Is the CCSD density matrix that of any state? HNCHF with C–F at 2.3 Å, (8e, 8o)

The model geometry is planar Cs, with these bond lengths in Å: C–N 1.25; C–F 1.34; N–H1 1.02; C–H2 1.09. Angles: F–C–N 125°, H2–C–N 124°, H1–N–C 112°. Dihedral: F–C–N–H1 0°. From there C–F is set to 2.3 Å, the pieces moving rigidly. H is the Coulomb Hamiltonian of 8 electrons in the 8 natural orbitals of a ¹A′ CASSCF/cc-pVDZ solution, with 8 inner orbitals (7 a′, 1 a″) kept full. This finite model is defined by its integrals in double precision, and its lower bounds say nothing about the continuum.

Orbitals (Cs labels; main atomic weights):
1 (a′): σ(C–H2); C 2s 41%, H2 1s 33%
2 (a′): σ(C–N); N 2p 51%, C 2p 37%
3 (a″): π(C–N); N 2p 57%, C 2p 43%
4 (a′): σ(C–F); F 2p 66%, C 2p 23%
5 (a′): σ*(C–F); C 2p 39%, F 2p 34%
6 (a″): π*(C–N); C 2p 56%, N 2p 43%
7 (a′): σ*(C–N, C–H2); C 2p 44%, H2 1s 33%
8 (a′): σ*(C–N, C–H2); C 2s 29%, H2 1s 21%, C 2p 15%, non-valence 12%

The determinant Φ with occupations |22220000⟩ lies at −192.7120 hartree. E is H's lowest singlet eigenvalue, in millihartree (mEh) from there, and −E will be called the correlation energy. Which positivity conditions do the CCSD moments break, and does that take the CCSD energy below E?

Energy bounds are rounded outwards (lower ones down, upper ones up), and the Hartree–Fock, MP2, CCSD and CCSD(T) energies towards E. The bounds' gaps, and the percentages that follow, come from the printed numbers.

⟨H⟩ is linear in the one- and two-electron density matrices (the moments), so its minimum under conditions that every state obeys is a lower bound, here certified in interval arithmetic. The minimizing moments are called the optimum. With annihilators a, occupations n = a†a and their total N, ⟨B†B⟩ ≥ 0 for any linear combination B of monomials aa (D), a†a† (Q) or a†a (G). For aaa (T1) or a†aa (T2), the three-electron terms cancel in ⟨B†B + BB†⟩ ≥ 0. The moments are spin-invariant, and obey the sum rules ⟨X(N − 8)⟩ = ⟨XS_z⟩ = 0 for X = 1 or a†a.

Full CI (924 ¹A′ functions) gives a state Ψ with the leading weights |22220000⟩ 0.810, |22202000⟩ 0.129, |22020200⟩ 0.024, |21120110⟩ 0.0037, |22002200⟩ 0.0036, |21120101⟩ 0.0028. Ψ proves E ≤ −185.489 and is numerically exact, so a lower bound's gap to that is its own slack. MP2, CCSD (iterated from the CISD amplitudes) and CCSD(T) are floating-point values for the same H, on the restricted Hartree–Fock solution that Φ relaxes to. Its HOMO–LUMO gap is 0.47 hartree. In mEh from Φ, it lies at −9.166, MP2 at −131.851, CCSD at −182.460 and CCSD(T) at −185.245.

The CCSD moments are symmetrized matrix elements between its left (Λ) and right states. They obey the sum rules and give its energy, but since the two states differ, squares need not be positive. Like the optima, they are uncertified. In this selection, n with no arrow counts both spins, and S is an orbital's spin.
rounded mean of | Ψ | CCSD | DQG+T1+T2 | DQG
n₁ | 1.980 | 1.981 | 1.979 | 1.971
n₂ | 1.976 | 1.978 | 1.975 | 1.972
n₃ | 1.926 | 1.927 | 1.925 | 1.911
n₄ | 1.722 | 1.734 | 1.721 | 1.716
n₅ | 0.285 | 0.273 | 0.287 | 0.295
n₆ | 0.076 | 0.074 | 0.077 | 0.089
n₇ | 0.019 | 0.018 | 0.019 | 0.024
n₈ | 0.016 | 0.016 | 0.017 | 0.022
a†₅↑a†₅↓a₄↓a₄↑ | −0.340 | −0.335 | −0.340 | −0.343
a†₆↑a†₆↓a₃↓a₃↑ | −0.163 | −0.165 | −0.164 | −0.173
a†₇↑a†₇↓a₂↓a₂↑ | −0.041 | −0.041 | −0.042 | −0.057
S₃·S₆ | −0.008 | −0.007 | −0.007 | −0.007
S₂·S₇ | −0.004 | −0.004 | −0.004 | −0.005

An eigenvalue is the least value of a condition's mean square over B with coefficients of norm 1. For the CCSD moments:
condition | eigenvalue | its operator B
D | −0.00025 | 0.48 a₈↓a₆↑ − 0.48 a₈↑a₆↓ + 0.44 a₆↓a₅↑ − 0.44 a₆↑a₅↓ − 0.28 a₇↓a₆↑ + …
Q | −0.00034 | 0.64 a†₃↑a†₄↓ − 0.64 a†₃↓a†₄↑ − 0.25 a†₂↑a†₃↓ + 0.25 a†₂↓a†₃↑ − 0.17 a†₁↑a†₃↓ + …
G | −0.00065 | 0.53 a†₃↑a₆↑ − 0.53 a†₃↓a₆↓ − 0.35 a†₄↑a₅↑ + 0.35 a†₄↓a₅↓ + 0.18 a†₁↑a₅↑ + …
T1 | −0.00008 | 0.65 a₆↓a₆↑a₂↑ + 0.38 a₆↓a₆↑a₁↑ + 0.28 a₇↑a₆↓a₃↑ − 0.26 a₈↑a₆↓a₃↑ − 0.25 a₆↓a₅↑a₃↑ + …
T2 | −0.0020 | 0.45 n₅↓a₅↑ + 0.34 a†₅↓a₄↓a₄↑ − 0.28 n₄↓a₅↑ − 0.27 n₄↑a₅↑ − 0.23 a†₃↑a₆↑a₂↑ + …

CCSD violates D, for example on orbitals 5 [σ*(C–F)], 6 [π*(C–N)] and 8 [σ*(C–N, C–H2)]. Take B₁ = a₈↑a₆↑ and B₂ = a₆↑a₅↑.
rounded mean of | Ψ | CCSD
B₁†B₁ = n₆↑n₈↑ | 0.00095 | 0.00058
B₂†B₂ = n₅↑n₆↑ | 0.00557 | 0.00031
B₁†B₂ = −n₆↑a†₈↑a₅↑ | 0.00052 | 0.00048
In the last column the cross term's size exceeds the Cauchy–Schwarz limit √(0.00058×0.00031) = 0.00042. For B = B₁ − B₂, ⟨B†B⟩ = 0.00058 + 0.00031 − 2×0.00048 = −0.00007, against 0.00548 in Ψ.

CCSD violates Q, for example on orbitals 2 [σ(C–N)], 3 [π(C–N)] and 4 [σ(C–F)]. Take B₁ = a†₂↑a†₃↑ and B₂ = a†₃↑a†₄↑.
rounded mean of | Ψ | CCSD
B₁†B₁ = (1−n₂↑)(1−n₃↑) = 1 − n₂↑ − n₃↑ + n₂↑n₃↑ | 0.00212 | 0.00141
B₂†B₂ = (1−n₃↑)(1−n₄↑) = 1 − n₃↑ − n₄↑ + n₃↑n₄↑ | 0.00492 | 0.00008
B₁†B₂ = (1 − n₃↑)a†₄↑a₂↑ | −0.00037 | −0.00050
In the last column the cross term's size exceeds the Cauchy–Schwarz limit √(0.00141×0.00008) = 0.00034. For B = B₁ + 2B₂, ⟨B†B⟩ = 0.00141 + 4×0.00008 − 4×0.00050 = −0.00027, against 0.02032 in Ψ.

CCSD violates G, for example on orbitals 2 [σ(C–N)], 3 [π(C–N)], 4 [σ(C–F)], 5 [σ*(C–F)] and 6 [π*(C–N)]. Take B₁ = a†₅↑a₃↓, B₂ = a†₂↑a₆↓ and B₃ = a†₄↑a₆↓.
rounded mean of | Ψ | CCSD
B₁†B₁ = n₃↓(1−n₅↑) = n₃↓ − n₃↓n₅↑ | 0.82683 | 0.82837
B₂†B₂ = (1−n₂↑)n₆↓ = n₆↓ − n₂↑n₆↓ | 0.00413 | 0.00338
B₃†B₃ = (1−n₄↑)n₆↓ = n₆↓ − n₄↑n₆↓ | 0.00522 | 0.00034
B₁†B₂ = a†₃↓a₅↑a†₂↑a₆↓ = −a†₂↑a†₃↓a₆↓a₅↑ | −0.02740 | −0.02484
B₁†B₃ = a†₃↓a₅↑a†₄↑a₆↓ = a†₃↓a†₄↑a₆↓a₅↑ | 0.01678 | 0.01688
B₂†B₃ = −n₆↓a†₄↑a₂↑ | −0.00017 | −0.00002
For B = B₁ + 6B₂ − 31B₃, the last column gives ⟨B†B⟩ = 0.82837 + 36×0.00338 + 961×0.00034 − 12×0.02484 − 62×0.01688 + 372×0.00002 = −0.06041, against 4.68601 in Ψ.

The lower bounds L are:
conditions | L | gap over −E | seconds
DQ | −576.554 | 211% | 0.3
DQG | −202.858 | 9.4% | 0.4
DQG+T1 | −191.325 | 3.1% | 1
DQG+T1+T2 | −186.122 | 0.34% | 6.9
Each comes with an identity ⟨H⟩ − L = a sum of squares, which holds for any moments that obey the sum rules. Split by condition, the certificates found give, in mEh:
certificate | moments | D | Q | G | T1 | T2 | rounding | ⟨H⟩ − L
DQ | Ψ | 178.426 | 212.637 | – | – | – | 0.002 | 391.065
DQ | CCSD | 178.834 | 215.260 | – | – | – | 0.000 | 394.094
DQG | Ψ | 2.613 | 2.702 | 12.053 | – | – | 0.001 | 17.369
DQG | CCSD | 2.380 | 2.970 | 15.048 | – | – | 0.000 | 20.398
DQG+T1 | Ψ | 0.320 | 0.193 | 2.070 | 3.251 | – | 0.002 | 5.836
DQG+T1 | CCSD | 0.286 | 0.423 | 4.658 | 3.497 | – | 0.001 | 8.865
DQG+T1+T2 | Ψ | 0.003 | 0.016 | 0.166 | 0.030 | 0.416 | 0.002 | 0.633
DQG+T1+T2 | CCSD | 0.022 | 0.174 | 0.822 | 0.081 | 2.563 | 0.000 | 3.662

CCSD is at least 3.029 mEh above E (about 1.6% of −E), although no state has its moments. CCSD(T) is at least 0.244 mEh above E (about 0.13% of −E). MP2 is at least 53.638 mEh above E (about 29% of −E).